Intermediate Hamiltonians for the attractive Hellmann potential

In the continuum in three dimensions, H = −½∇² + V(r) in atomic units, with V(r) = −(1 + e^(−r))/r. Bound the lowest level E with ℓ = 0 and with ℓ = 1, by splitting off a solvable Coulomb Hamiltonian H₀ and projecting the rest on N functions. Errors, in brackets, are relative to the binding energy.

Bounds are rounded outwards (lower ones down, upper ones up), and the Sturmians' κ and Z in the safe direction. Errors come from the printed numbers.

Write H = H₀ + W with W > 0. By Cauchy–Schwarz, W ≥ Σ|i⟩(B⁻¹)ᵢⱼ⟨j| for any N functions, where Bᵢⱼ = ⟨i|1/W|j⟩. Bazley takes H₀'s lowest eigenstates, so the levels are bounded below by those of an N×N matrix, but capped at the first level of H₀ that is left out. Ritz's upper bound uses ⟨i|W|j⟩ in place of B⁻¹. Integrals and eigenvalues are enclosed in interval arithmetic, and errors are measured from the middle of a validated node count's interval. The tables give that matrix's lowest eigenvalue, the cap, and the resulting bounds.

For ℓ = 0, −1.28711543 < E < −1.28711542, and the next level is between −0.18333 and −0.18332. The base potential −2/r leaves W = 1/r − e^(−r)/r. H₀'s levels begin −2, −0.5 and −2/9, and its first two reduced radial functions are r e^(−2r) and (1 − r)r e^(−r). In the first, ⟨1/W⟩ ≈ 1.43569, whose inverse 0.696529 replaces ⟨W⟩ = 0.72. For N = 2, with normalized functions, B ≈ [[1.435691, −0.1960295], [−0.1960295, 3.210298]] and B⁻¹ ≈ [[0.702385, 0.0428895], [0.0428895, 0.314117]].
N | matrix's lowest | cap | lower | Ritz | lower, next level
1 | −1.3035 | −0.5 | −1.304 (1.3%) | −1.2800 (0.55%) | −0.500 (173%)
2 | −1.2993 | −2/9 | −1.300 (1.0%) | −1.2837 (0.27%) | −0.223 (22%)
3 | −1.2983 | −1/8 | −1.299 (0.92%) | −1.2843 (0.22%) | −0.1876 (2.3%)
4 | −1.2980 | −0.08 | −1.298 (0.85%) | −1.2845 (0.20%) | −0.1874 (2.2%)
6 | −1.2977 | −2/49 | −1.298 (0.85%) | −1.2847 (0.19%) | −0.1872 (2.1%)

Bound Coulomb states are not complete, but the Sturmians Sₙ, which are r e^(−κr) times Laguerre polynomials orthonormal in the weight 1/r, are. With a base −Z/r, they make H₀ + ½κ² diagonal, with entries κ(n + 1) − Z for n = 0, 1, …. Projecting W on Sₙ/r then proves E ≥ −½κ² if that diagonal plus B⁻¹ is positive, and no omitted entry is negative. Any Z ≥ 2 keeps W positive, and Z is taken about as large as the omitted entries allow. The Ritz column uses its own κ, at which −½κ² is its result. For N = 1, κ = 1.6073 and Z = 3.2 give the entries −1.5927 and 0.0146, and B⁻¹ ≈ 1.59277 lifts the first to 0.000070. For N = 2, κ = 1.60458 and Z = 4.8 give the entries −3.19542, −1.59084 and 0.01374. Then B ≈ [[0.31192547, 0.018408719], [0.018408719, 0.29696911]], and the sum [[0.0222454, −0.199459], [−0.199459, 1.78888]] has determinant 0.000010.
N | κ | Z | lower | Sturmian Ritz | time
1 | 1.6073 | 3.2 | −1.2918 (0.36%) | −1.241 (3.6%) | 40 ms
2 | 1.60458 | 4.8 | −1.28734 (0.017%) | −1.2832 (0.30%) | 0.1 s
3 | 1.6044505 | 6.4 | −1.287131 (0.0012%) | −1.28674 (0.029%) | 0.2 s
4 | 1.60444181 | 8 | −1.2871168 (0.00011%) | −1.287076 (0.0031%) | 0.3 s
From below, one Sturmian beats the best result with six bound states.

For ℓ = 1, −0.14837175 < E < −0.14837173, and the next level is between −0.061692 and −0.061691. With the base −2/r, H₀'s levels begin −0.5, −2/9 and −1/8, and its first two reduced radial functions are r²e^(−r) and (1 − r/3)r²e^(−2r/3). In the first, ⟨1/W⟩ ≈ 2.77489, whose inverse 0.360375 replaces ⟨W⟩ = 65/162 ≈ 0.401235. For N = 2, with normalized functions, B ≈ [[2.77489, −0.792475], [−0.792475, 6.31337]] and B⁻¹ ≈ [[0.373774, 0.0469173], [0.0469173, 0.164283]].
N | matrix's lowest | cap | lower | Ritz | lower, next level
1 | −0.13963 | −2/9 | −0.223 (50%) | −0.098 (34%) | −0.223 (261%)
2 | −0.15011 | −1/8 | −0.1502 (1.2%) | −0.1464 (1.3%) | −0.1250 (103%)
3 | −0.15008 | −0.08 | −0.1501 (1.2%) | −0.1467 (1.1%) | −0.0800 (30%)
4 | −0.15004 | −1/18 | −0.1501 (1.2%) | −0.1469 (0.99%) | −0.06222 (0.86%)
6 | −0.14999 | −1/32 | −0.1500 (1.1%) | −0.1471 (0.86%) | −0.06222 (0.86%)
The cap sets the lower bound on E at N = 1.

The deeper base −4.3/r, tuned for N = 6, has the levels −2.31125, −1849/1800 and −0.5778125. In its lowest state, ⟨1/W⟩ ≈ 0.386563, whose inverse 2.58690 replaces ⟨W⟩ ≈ 3.08172. For N = 2, with normalized functions, B ≈ [[0.386563, −0.120925], [−0.120925, 0.897289]] and B⁻¹ ≈ [[2.70076, 0.363973], [0.363973, 1.16352]].
N | matrix's lowest | cap | lower | Ritz | lower, next level
1 | 0.2757 | −1849/1800 | −1.028 (593%) | 0.771 (620%) | −1.028 (1570%)
2 | −0.1225 | −0.5778125 | −0.578 (290%) | −0.106 (29%) | −0.578 (837%)
3 | −0.1483089 | −0.3698 | −0.370 (149%) | −0.1453 (2.1%) | −0.370 (500%)
4 | −0.149210 | −1849/7200 | −0.257 (73%) | −0.14747 (0.61%) | −0.257 (317%)
6 | −0.149212 | −0.144453 | −0.14922 (0.57%) | −0.14747 (0.61%) | −0.1445 (134%)
The cap sets the lower bound on E at N = 1, 2, 3 and 4.

With Sturmians, the entries are κ(n + 2) − Z. For N = 1, κ = 0.667 and Z = 2 give the entries −0.666 and 0.001, and B⁻¹ ≈ 0.869208 lifts the first to 0.20. For N = 2, κ = 0.5466 and Z = 2.18 give the entries −1.0868, −0.5402 and 0.0064. Then B ≈ [[0.9146996, 0.06992199], [0.06992199, 0.9382233]], and the sum [[0.0127190, −0.0819427], [−0.0819427, 0.531751]] has determinant 0.000049.
N | κ | Z | lower | Sturmian Ritz | time
1 | 0.667 | 2 | −0.223 (50%) | −0.1434 (3.4%) | 60 ms
2 | 0.5466 | 2.18 | −0.1494 (0.69%) | −0.1463 (1.4%) | 0.2 s
3 | 0.54515 | 2.72 | −0.14860 (0.15%) | −0.14753 (0.57%) | 0.2 s
4 | 0.54488 | 3.2 | −0.148448 (0.051%) | −0.14804 (0.22%) | 0.4 s
6 | 0.544755 | 4.3 | −0.1483791 (0.0050%) | −0.148322 (0.034%) | 0.6 s
From below, three Sturmians beat the best result with six bound states.